An atom without the Pauli principle: 13 bosons around a charge 13

In atomic units and in the continuum, 13 bosons of unit mass around a fixed charge 13 have H = Σ (pᵢ²/2 − 13/rᵢ) + Σ 1/rᵢⱼ, with 78 pairs. Bound the lowest energy E.

Final and intermediate bounds are rounded outwards (lower ones down, upper ones up), with their coefficients rounded in the safe direction. Gaps and percentages come from the printed numbers.

1. No repulsion. All 13 can be in 1s, so E ≥ −13·13²/2 = −1098.5.

2. Pair projections. Let Pᵢ project particle i on e^(−13r), outside which its energy is at least −169/8. Two particles in e^(−13r) have ⟨r₁₂⟩ = 35/208, so by Cauchy–Schwarz 1/rᵢⱼ ≥ (208/35)PᵢPⱼ. With n = Σ Pᵢ,
H ≥ −2197/8 − 507n/8 + (104/35)n(n − 1).
Raising n lowers this while n < 1365/128, so the worst n is 11: E ≥ −2197/8 − 5577/8 + 2288/7 = −18057/28 ≥ −644.9.

3. Onsager's inequality with a fitted potential. The kernel (1 − e^(−μr))/r < 1/r is positive definite, and completing its square about a potential u(r)/r with u(0) = 0 gives Σ 1/rᵢⱼ ≥ Σ u(rᵢ)/rᵢ − ½∫(u′² + u″²/μ²)dr − 13μ/2. Choose a positive orbital φ with the cusp 13, and read off the Φ = u/r that makes it the ground state of p²/2 − 13/r + Φ. The rows are at and near φ's optimized power.
For φ = y·e^(−8r) with y = 1/(1 + 5r), the level is −32 and Φ = 65y + 25y². Then u′ = 40y² + 50y³, u″ = −5(80y³ + 150y⁴) and dr = −dy/(5y²), so
∫u′² = (40²/3 + 40·25 + 0.8·25²)/5 ≤ 406.7, ∫u″² = 5·(0.8·40² + 4·40·25 + 36·25²/7) ≤ 42480,
and μ = 20 gives E ≥ −13·32 − 406.7/2 − 42480/(2·20²) − 130 ≥ −802.5.
For φ = y²·e^(−5.8r) with y = 1/(1 + 3.6r), the level is −16.82 and Φ = 67.68y + 38.88y². Then u′ = 28.8y² + 77.76y³, u″ = −3.6(57.6y³ + 233.28y⁴) and dr = −dy/(3.6y²), so
∫u′² = (28.8²/3 + 28.8·38.88 + 0.8·38.88²)/3.6 ≤ 723.8, ∫u″² = 3.6·(0.8·28.8² + 4·28.8·38.88 + 36·38.88²/7) ≤ 46510,
and μ = 20 gives E ≥ −13·16.82 − 723.8/2 − 46510/(2·20²) − 130 ≥ −768.7.

4. A trial state. All 13 in e^(−ζr), where ⟨1/r₁₂⟩ = 5ζ/8, have ⟨H⟩ = 13ζ²/2 − 169ζ + 195ζ/4. At ζ = 37/4, E ≤ −13·(37/4)²/2 = −17797/32 ≤ −556.1.

Result: −644.9 ≤ E ≤ −556.1. Relative to the trial energy's rise above step 1, 542.4, the gaps are 16.4% (pair projections) and 39.2% (Onsager, fitted orbital). The best product state has −570.2 (uncertified), 74.7 above the lower bound and 14.1 below the upper. For the power 2, the terms in μ come to about 188.1, or 88.5% of that bound's gap of 212.6.

Second case. 13 bosons of unit mass around a fixed charge 16 have H = Σ (pᵢ²/2 − 16/rᵢ) + Σ 1/rᵢⱼ, with 78 pairs.

1. No repulsion. All 13 can be in 1s, so E ≥ −13·16²/2 = −1664.

2. Pair projections. Let Pᵢ project particle i on e^(−16r), outside which its energy is at least −32. Two particles in e^(−16r) have ⟨r₁₂⟩ = 35/256, so by Cauchy–Schwarz 1/rᵢⱼ ≥ (256/35)PᵢPⱼ. With n = Σ Pᵢ,
H ≥ −416 − 96n + (128/35)n(n − 1).
Raising n lowers this while n < 105/8, so the worst n is 13: E ≥ −416 − 1248 + 19968/35 = −38272/35 ≥ −1094.

3. Onsager's inequality with a fitted potential. The kernel (1 − e^(−μr))/r < 1/r is positive definite, and completing its square about a potential u(r)/r with u(0) = 0 gives Σ 1/rᵢⱼ ≥ Σ u(rᵢ)/rᵢ − ½∫(u′² + u″²/μ²)dr − 13μ/2.
For φ = y^0.7·e^(−11.1r) with y = 1/(1 + 7r), the level is −61.605 and Φ = 88.69y + 29.155y². Then u′ = 59.535y² + 58.31y³, u″ = −7(119.07y³ + 174.93y⁴) and dr = −dy/(7y²), so
∫u′² = (59.535²/3 + 59.535·29.155 + 0.8·29.155²)/7 ≤ 513.9, ∫u″² = 7·(0.8·59.535² + 4·59.535·29.155 + 36·29.155²/7) ≤ 99060,
and μ = 25 gives E ≥ −13·61.605 − 513.9/2 − 99060/(2·25²) − 162.5 ≥ −1300.
For φ = y^1.4·e^(−9r) with y = 1/(1 + 5r), the level is −40.5 and Φ = 98y + 42y². Then u′ = 56y² + 84y³, u″ = −5(112y³ + 252y⁴) and dr = −dy/(5y²), so
∫u′² = (56²/3 + 56·42 + 0.8·42²)/5 ≤ 961.8, ∫u″² = 5·(0.8·56² + 4·56·42 + 36·42²/7) ≤ 105000,
and μ = 25 gives E ≥ −13·40.5 − 961.8/2 − 105000/(2·25²) − 162.5 ≥ −1254.
For φ = y³·e^(−5.8r) with y = 1/(1 + 3.4r), the level is −16.82 and Φ = 93.84y + 69.36y². Then u′ = 24.48y² + 138.72y³, u″ = −3.4(48.96y³ + 416.16y⁴) and dr = −dy/(3.4y²), so
∫u′² = (24.48²/3 + 24.48·69.36 + 0.8·69.36²)/3.4 ≤ 1691, ∫u″² = 3.4·(0.8·24.48² + 4·24.48·69.36 + 36·69.36²/7) ≤ 108900,
and μ = 26 gives E ≥ −13·16.82 − 1691/2 − 108900/(2·26²) − 169 ≥ −1314.

4. A trial state. All 13 in e^(−ζr), where ⟨1/r₁₂⟩ = 5ζ/8, have ⟨H⟩ = 13ζ²/2 − 208ζ + 195ζ/4. At ζ = 49/4, E ≤ −13·(49/4)²/2 = −31213/32 ≤ −975.

Result: −1094 ≤ E ≤ −975. Relative to the trial energy's rise above step 1, 689, the gaps are 17.3% (pair projections) and 40.5% (Onsager, fitted orbital). The best product state has −989 (uncertified). For the power 1.4, the terms in μ come to about 247, or 88.5% of that bound's gap of 279.

Third case. 13 bosons of unit mass around a fixed charge 20 have H = Σ (pᵢ²/2 − 20/rᵢ) + Σ 1/rᵢⱼ, with 78 pairs.

1. No repulsion. All 13 can be in 1s, so E ≥ −13·20²/2 = −2600.

2. Pair projections. Let Pᵢ project particle i on e^(−20r), outside which its energy is at least −50. Two particles in e^(−20r) have ⟨r₁₂⟩ = 7/64, so by Cauchy–Schwarz 1/rᵢⱼ ≥ (64/7)PᵢPⱼ. With n = Σ Pᵢ,
H ≥ −650 − 150n + (32/7)n(n − 1).
Raising n lowers this while n < 525/32, so the worst n is 13: E ≥ −650 − 1950 + 4992/7 = −13208/7 ≥ −1887.

3. Hulthén screening. With v = δ/(e^(δr) − 1), 13 bosons in the potential −20v have at least S = −(13/2)(20 − δ/2)² = −2600 + 130δ − 13δ²/8. A cloud with potential Q(1/r − v) turns p²/2 − 20/r into Q/20 of the screened operator plus 1 − Q/20 of the bare one, and each is filled separately. The kernel w = 1/r − v has a positive Fourier transform (Mathieu's inequality), and w(0) = δ/2. So the w-energy of 13 unit charges and a central −Q, self-energies included, isn't negative: Σ 1/rᵢⱼ ≥ QΣ w(rᵢ) − (13 + Q²)δ/4. The rows show the best Q from a scan of integers, and a few others.
Q = 6: E ≥ (3/10)S − (7/10)·2600 − (13/4 + 36/4)δ ≥ −2600 + 26.75δ − 0.4875δ², at least −2234 for δ = 27.
Q = 9: E ≥ (9/20)S − (11/20)·2600 − (13/4 + 81/4)δ ≥ −2600 + 35δ − 0.7313δ², at least −2182 for δ = 24.
Q = 13: E ≥ (13/20)S − (7/20)·2600 − (13/4 + 169/4)δ ≥ −2600 + 39δ − 1.057δ², at least −2241 for δ = 18.

4. Onsager's inequality with a fitted potential. The kernel (1 − e^(−μr))/r < 1/r is positive definite, and completing its square about a potential u(r)/r with u(0) = 0 gives Σ 1/rᵢⱼ ≥ Σ u(rᵢ)/rᵢ − ½∫(u′² + u″²/μ²)dr − 13μ/2.
For φ = y^0.5·e^(−15r) with y = 1/(1 + 10r), the level is −112.5 and Φ = 125y + 37.5y². Then u′ = 87.5y² + 75y³, u″ = −10(175y³ + 225y⁴) and dr = −dy/(10y²), so
∫u′² = (87.5²/3 + 87.5·37.5 + 0.8·37.5²)/10 ≤ 695.9, ∫u″² = 10·(0.8·87.5² + 4·87.5·37.5 + 36·37.5²/7) ≤ 264900,
and μ = 34 gives E ≥ −13·112.5 − 695.9/2 − 264900/(2·34²) − 221 ≥ −2147.
For φ = y·e^(−13.5r) with y = 1/(1 + 6.5r), the level is −91.125 and Φ = 130y + 42.25y². Then u′ = 87.75y² + 84.5y³, u″ = −6.5(175.5y³ + 253.5y⁴) and dr = −dy/(6.5y²), so
∫u′² = (87.75²/3 + 87.75·42.25 + 0.8·42.25²)/6.5 ≤ 1185, ∫u″² = 6.5·(0.8·87.75² + 4·87.75·42.25 + 36·42.25²/7) ≤ 196200,
and μ = 30 gives E ≥ −13·91.125 − 1185/2 − 196200/(2·30²) − 195 ≥ −2082.
For φ = y²·e^(−12r) with y = 1/(1 + 4r), the level is −72 and Φ = 128y + 48y². Then u′ = 80y² + 96y³, u″ = −4(160y³ + 288y⁴) and dr = −dy/(4y²), so
∫u′² = (80²/3 + 80·48 + 0.8·48²)/4 ≤ 1955, ∫u″² = 4·(0.8·80² + 4·80·48 + 36·48²/7) ≤ 129400,
and μ = 27 gives E ≥ −13·72 − 1955/2 − 129400/(2·27²) − 175.5 ≥ −2178.

5. A trial state. All 13 in e^(−ζr), where ⟨1/r₁₂⟩ = 5ζ/8, have ⟨H⟩ = 13ζ²/2 − 260ζ + 195ζ/4. At ζ = 65/4, E ≤ −13·(65/4)²/2 = −54925/32 ≤ −1716.

Result: −1887 ≤ E ≤ −1716. Relative to the trial energy's rise above step 1, 884, the gaps are 19.3% (pair projections), 52.7% (Onsager, Hulthén cloud) and 41.4% (Onsager, fitted orbital). The best product state has −1730 (uncertified). For the power 1, the terms in μ come to about 304, or 83.1% of that bound's gap of 366.